Interstitial ordering on the fluorite lattice, with a hard core, V₃, V₃′ and ε_A

The infinite fluorite lattice has sites (0,0,0) of type A and (1,1,−1), (1,1,1) of type B, repeated with periods (2,2,0), (2,0,2) and (0,2,2), with metric R² = x² + y² + z². Each site has an occupation n = 0 or 1, and H = Σ V nᵢnⱼ, counting each pair once, with couplings labelled by symmetry class. No two particles may form a pair of class 1 or 2. A particle also costs ε_A on type A. The particles model guest atoms in the octahedral (A) and tetrahedral (B) holes of an fcc metal, ignoring any lower symmetry of the host.

class | R² | example | pairs per site
1 | 3 | (0,0,0) to (1,1,1), A–B | 8/3
2 | 4 | (−1,1,1) to (1,1,1), B–B | 2
3 | 8 | (−1,−1,1) to (1,1,1), B–B | 4
3′ | 8 | (0,0,0) to (2,2,0), A–A | 2

Bound the least energy per site E₀ at each filling θ from 0 to close packing, for (V₃, V₃′, ε_A) = (5, 3, 1) and (1, 1, 1).

With spatial averages θ = ⟨n⟩ and P = ⟨nᵢnⱼ⟩, the energy per site is E = 4V₃P₃ + 2V₃′P₃′ + (1/3)ε_A θ_A. An inequality that holds in every state of a small cluster can be averaged over all the cluster's symmetry images. That makes it a linear constraint on these moments in any configuration, periodic or not. Below, a, b, c, … are the values on a cluster's sites, in order, and brackets give the classes of their pairs. Coexisting domains of two structures attain the chord between their points (θ, E). Kanamori's method proves a chord to be E₀ by writing E minus the chord as a sum of nonnegative terms. Overall θ = (θ_A + 2θ_B)/3.

For (5, 3, 1), E = (1/3)θ_A + 20P₃ + 6P₃′. A search of periodic cells suggests these structures, with moments (θ_A, θ_B, P₃, P₃′):
I: the empty lattice; (0, 0, 0, 0); θ = 0, E = 0
II: particles only at (1,1,1), (3,3,3), with periods (4,0,0), (0,4,0), (0,0,4) (12-site cell); (0, 1/4, 0, 0); θ = 1/6, E = 0
III: particles only at (0,0,0), (−2,2,0), (1,3,1), (0,−2,2), (2,0,2), (−1,1,3), with periods (4,4,0), (4,0,4), (0,4,4) (24-site cell); (1/2, 1/8, 0, 1/4); θ = 1/4, E = 5/3
IV: particles on type A and vacancies on type B; (1, 0, 0, 1); θ = 1/3, E = 19/3

Chord I–II is exact, as E = (1/3)θ_A + 20P₃ + 6P₃′ ≥ 0.
On the 5-site cluster a (0,0,0), b (−1,−1,1), c (1,−1,1), d (−1,1,1), e (1,1,1) [types ABBBB; ab, ac, ad, ae, bc, bd, ce, de excluded; be, cd in class 3], the integer N = a+b+c+d+e has ⟨N⟩ = θ_A + 4θ_B and ⟨N²⟩ = θ_A + 4θ_B + 4P₃, so (N−1)(N−2) ≥ 0 gives L₁ = 1 − θ_A − 4θ_B + 2P₃ ≥ 0.
On the 11-site cluster a (1,−1,−1), b (3,−1,−1), c (1,1,−1), d (3,1,−1), e (0,0,0), f (2,2,0), g (1,−1,1), k (3,−1,1), l (1,1,1), m (3,1,1), o (2,0,2) [types BBBBAABBBBA], add these lines, whose means follow the arrows:
  −2(e + f + o) → −6θ_A
  3b − (a + d + k) − 3(c + g + l + m) → −12θ_B
  3(cg + cm + gm) + ad + ak + al + dk + dl + kl − (bc + bg + bm) → 12P₃
  2(ef + eo + fo) → 6P₃′
  2(co + em + fg) − 2(be + bf + bo) → 0, in a further class 4, with R² = 11
  am + ck + dg − 3bl → 0, in a further class 5, with R² = 12
Over 67 allowed states the least sum is −3, so L₂ = 1 − 2θ_A − 4θ_B + 4P₃ + 2P₃′ ≥ 0.
Chord II–III is exact, as E − (20θ − 10/3) = (1/3)L₁ + 3L₂ + (22/3)P₃ ≥ 0.
On the rhombus a (1,1,−1), b (0,0,0), c (2,2,0), d (1,1,1) [types BAAB; ab, ac, ad, bd, cd excluded; bc in 3′], N = a+b+c+d has ⟨N⟩ = 2θ_A + 2θ_B and ⟨N²⟩ = 2θ_A + 2θ_B + 2P₃′, so (N−1)(N−2) ≥ 0 gives L₃ = 1 − 2θ_A − 2θ_B + P₃′ ≥ 0.
Chord III–IV is exact, as E − (56θ − 37/3) = (19/3)L₁ + 6L₃ + (22/3)P₃ ≥ 0.
On (−1,−1,1), (1,1,1) [types BB; in class 3], L₄ = ⟨a(1−b)⟩ = θ_B − P₃ ≥ 0.
Also 1/3 − θ = (1/3)L₁ + (2/3)L₄, so IV is close-packed.

So at chemical potential μ the ground state has θ = 1/6 for 0 < μ < 20 and θ = 1/4 for 20 < μ < 56. A linear program at fixed θ also bounds E₀, starting from the range that the one-site moments leave each term alone (Fréchet's inequalities). The table gives its bound at the θ of II, III and IV as larger clusters are admitted, and the worst gap there, relative to |E| = 19/3 of IV.

θ | 1/6 | 1/4 | 1/3 | gap
each term alone (Fréchet) | 0 | 0 | 0 | 100%
plus L on ≤ 4 sites | 0 | 0 | 0 | 100%
plus L on ≤ 5 sites | 0 | 5/3 | 19/3 | 0
plus L on ≤ 11 sites | 0 | 5/3 | 19/3 | 0

For (1, 1, 1), E = (1/3)θ_A + 4P₃ + 2P₃′. The candidates are:
I: θ = 0, E = 0
II: θ = 1/6, E = 0
III: θ = 1/4, E = 2/3
V: particles only where x + y + z ≡ 1 mod 4 (3-site cell); (0, 1/2, 1/2, 0); θ = 1/3, E = 2

Chord I–II is exact, as E = (1/3)θ_A + 4P₃ + 2P₃′ ≥ 0.
On a (3,−1,−1), b (1,1,−1), c (0,0,0), d (2,2,0), e (1,−1,1), f (1,1,1), g (3,1,1), k (2,0,2) [types BBAABBBA], add:
  −(c + d + k) → −3θ_A
  2a − (b + e + f + g) → −2θ_B
  be + bg + eg − (ab + ae + ag) → 0, in class 3
  cd + ck + dk → 3P₃′
  bk + cg + de − (ac + ad + ak) → 0, in class 4
Over 38 allowed states the least sum is −1, so L₅ = 1 − 3θ_A − 2θ_B + 3P₃′ ≥ 0.
On a cluster of 21 sites, optimized weights (not listed), checked on all 3,214 allowed states, give L₆ = 13 − 17θ_A − 52θ_B + 30P₃ + 12P₃′ ≥ 0.
Chord II–III is not proved: E − (8θ − 11/8) = (1/8)L₁ + (5/8)L₂ + (1/12)L₅ + (1/24)L₆ ≥ 0 falls 1/24 short, at moments (1/4, 7/32, 1/16, 1/16) for which no structure was found.
Chord III–V is exact, as E − (16θ − 10/3) = 2L₁ + L₃ + (1/3)L₅ ≥ 0.
At θ = 1/3 the linear program's bound, with Fréchet's inequalities always kept, drops from 2 to 13/9 without L₁ and 7/4 without L₃. No other single L matters there.

The searches whose results were kept took 0.7 s, with candidate clusters and inequalities already listed.